The lowest Pᵉ level of three bosons on a centre of charge 4, by projecting the repulsion

Three identical spinless bosons of unit mass and charge −1 move around a fixed charge Z = 4. In the continuum and in atomic units, H = Σᵢ(pᵢ²/2 − 4/rᵢ) + Σᵢ<ⱼ 1/rᵢⱼ. The sector Pᵉ has L = 1 and even parity, with multiplets at E₁ ≤ E₂ ≤ …. Enclose E₁.

Bounds and ranges are rounded outwards (lower ends down, upper ends up), with the blocks' levels rounded down. The shares kept and each step's gap come from the printed numbers.

Without repulsion the orbitals lie at −8/n², and Pᵉ begins with 1s2p3p at −10.8889; 1s2p4p at −10.5. So E₁ ≥ −10.8889. As Z → ∞ the lowest level becomes 1s2p3p. The hydrogenic Slater integrals of 1s2p3p, in units of Z, are F⁰ = 59/243, G¹ = 112/2187 for 1s2p; F⁰ = 1783/16384, G¹ = 891/65536 for 1s3p; F⁰ = 36697/390625, F² = 2022/78125, G⁰ = 96768/9765625, G² = 110592/9765625 for 2p3p.

For a projector P on pair functions, Cauchy–Schwarz gives 1/r₁₂ ≥ P(P r₁₂ P)⁻¹P (Bazley). With a single function this replaces ⟨1/r₁₂⟩ by 1/⟨r₁₂⟩. At Z = 4 the three pairs of 1s2p3p Pᵉ are:
pair | number | ⟨1/r₁₂⟩ | ⟨r₁₂⟩ | share kept
1s2p P° | 1 | F⁰ + G¹/3 = 1.039 | 1.277 | 75%
1s3p P° | 1 | F⁰ + G¹/3 = 0.4534 | 3.146 | 70%
2p3p Pᵉ | 1 | F⁰ − F²/5 − G⁰ + G²/5 = 0.3245 | 3.447 | 89%
Summed over pairs, that keeps 1.39 of a repulsion of 1.82.

Let P cover all pairs from 1s, 2p–3p, so that a boson outside this set feels no repulsion. Lower all omitted orbitals of each l to the first of them, written for instance ≥3d (Fox). This comparison Hamiltonian splits into blocks. The inner block, with all three in the set, has one state, at −9.4414. The others have infinitely degenerate levels. Here are the lowest few, one for each symmetry of the core, which is named by its largest component:
1s + ≥3d, ≥3d: −8.0000 − 8/9 − 8/9 ≥ −9.7778
1s2p P° + ≥4p: −9.1977 − 8/16 ≥ −9.6977
The first undercuts −9.4414, so E₁ ≥ −9.7778.

Next we add hydrogenic shells or compact orbitals r^(l+j) exp(−3.2r), j = 0, 1, …, whose one-boson levels are also replaced by lower bounds. Compact (1,1) means one s and one p in all. At each step E₁ lies above the lesser of the two block columns, and below full CI in the same orbitals, all verified in interval arithmetic. Gaps are relative to 1.5040, the best CI energy's rise above −10.8889, and times leave out the integrals and the other moves.
step | added | states | inner block's lowest level | lowest other block | CI | gap | seconds | other moves tried, and their gaps
1 | 1s, 2p–3p | 1 | −9.4414 | 1s + ≥3d, ≥3d at −9.7778 | −9.0714 | 47% | 0.05 | –
2 | 4p–5p, 3d | 22 | −9.4783 | P° + ≥6p at −9.4100 | −9.3520 | 8.4% | 0.02 | compact (1,1): 39%
3 | compact (1,1) | 45 | −9.4417 | P° + ≥6p at −9.3769 | −9.3740 | 4.5% | 0.02 | 6p: 8.2%
4 | compact (2,2,1) | 122 | −9.4043 | P° + ≥6p at −9.3475 | −9.3824 | 1.5% | 0.03 | 6p: 4.4%
5 | compact (3,3,2,1) | 297 | −9.3979 | P° + ≥6p at −9.3428 | −9.3837 | 0.94% | 0.2 | 6p: 1.4%; 4d: 1.3%
6 | compact (5,4,3,2) | 638 | −9.3941 | P° + ≥6p at −9.3402 | −9.3844 | 0.64% | 0.1 | 6p: 0.94%; 4d: 0.86%
7 | compact (7,6,5,4,3) | 2349 | −9.3907 | P° + ≥6p at −9.3376 | −9.3849 | 0.39% | 0.5 | 6p: 0.64%; 4d: 0.61%
8 | 4d | 2707 | −9.3906 | P° + ≥6p at −9.3376 | −9.3849 | 0.38% | 0.4 | 6p: 0.39%
Step 2 moves the limiting block's ≥3d to ≥4d for two bosons, worth 8(1/9 − 1/16 + 1/9 − 1/16) = 0.778, and the bound, now set by the inner block, gains 0.2995. Thus −9.3906 ≤ E₁ ≤ −9.3849, from step 8.

These diagnostics are uncertified, and use unrounded values. The last CI state's repulsion of 1.20 comes mainly from the pair symmetries below. The fourth column is the share that the projection misses in each step's own CI state. The last is how far the lowest inner level, whichever state that then is, falls if this symmetry's repulsion is dropped.
symmetry | pairs | repulsion | missed at steps 1–8 | fall
P° | 2.00 | 0.996 | 22%, 9.2%, 3.8%, 1.6%, 1.1%, 0.81%, 0.51%, 0.51% | 1.19
Pᵉ | 1.00 | 0.201 | 11%, 2.6%, 2.4%, 1.3%, 0.68%, 0.38%, 0.11%, 0.051% | 0.222
In all 0.0052 is missed, 98% of it in P° pairs, against a last gap of 0.0057. Traces aside, the CI state (in brackets, the inner block's) has 1.000 (1.000) s, 1.998 (1.998) p and 0.002 (0.002) d bosons, and in unscreened orbitals it includes 51% (51%) 1s2p3p, 40% (40%) 1s2p4p and 7.2% (6.9%) 1s3p4p.

A core with L = 0 and even parity can't couple with a free boson to Pᵉ. The Pᵉ continuum starts at the lowest P° level of two bosons, which a separate calculation puts in [−9.1108, −9.1107]. So E₁ is bound by 0.2741 to 0.2799. With the inner block's next level in place of its lowest, the lower bound on E₂ first clears −9.3849 at step 3, with −9.3769, and reaches −9.3376 at step 7, which proves E₂ − E₁ ≥ 0.0473.

Beyond first order, Δ = E₁ + (49/72)Z² − 0.45435Z lies in [−0.3192, −0.3134]. Projection and CI at other charges give:
Z = 6 (1s, 2p–5p, 3d + 25 compact): E₁ in [−22.104, −22.089], Δ in [−0.331, −0.315]
Z = 10 (1s, 2p–4p, 3d + 25 compact): E₁ in [−63.863, −63.829], Δ in [−0.351, −0.316]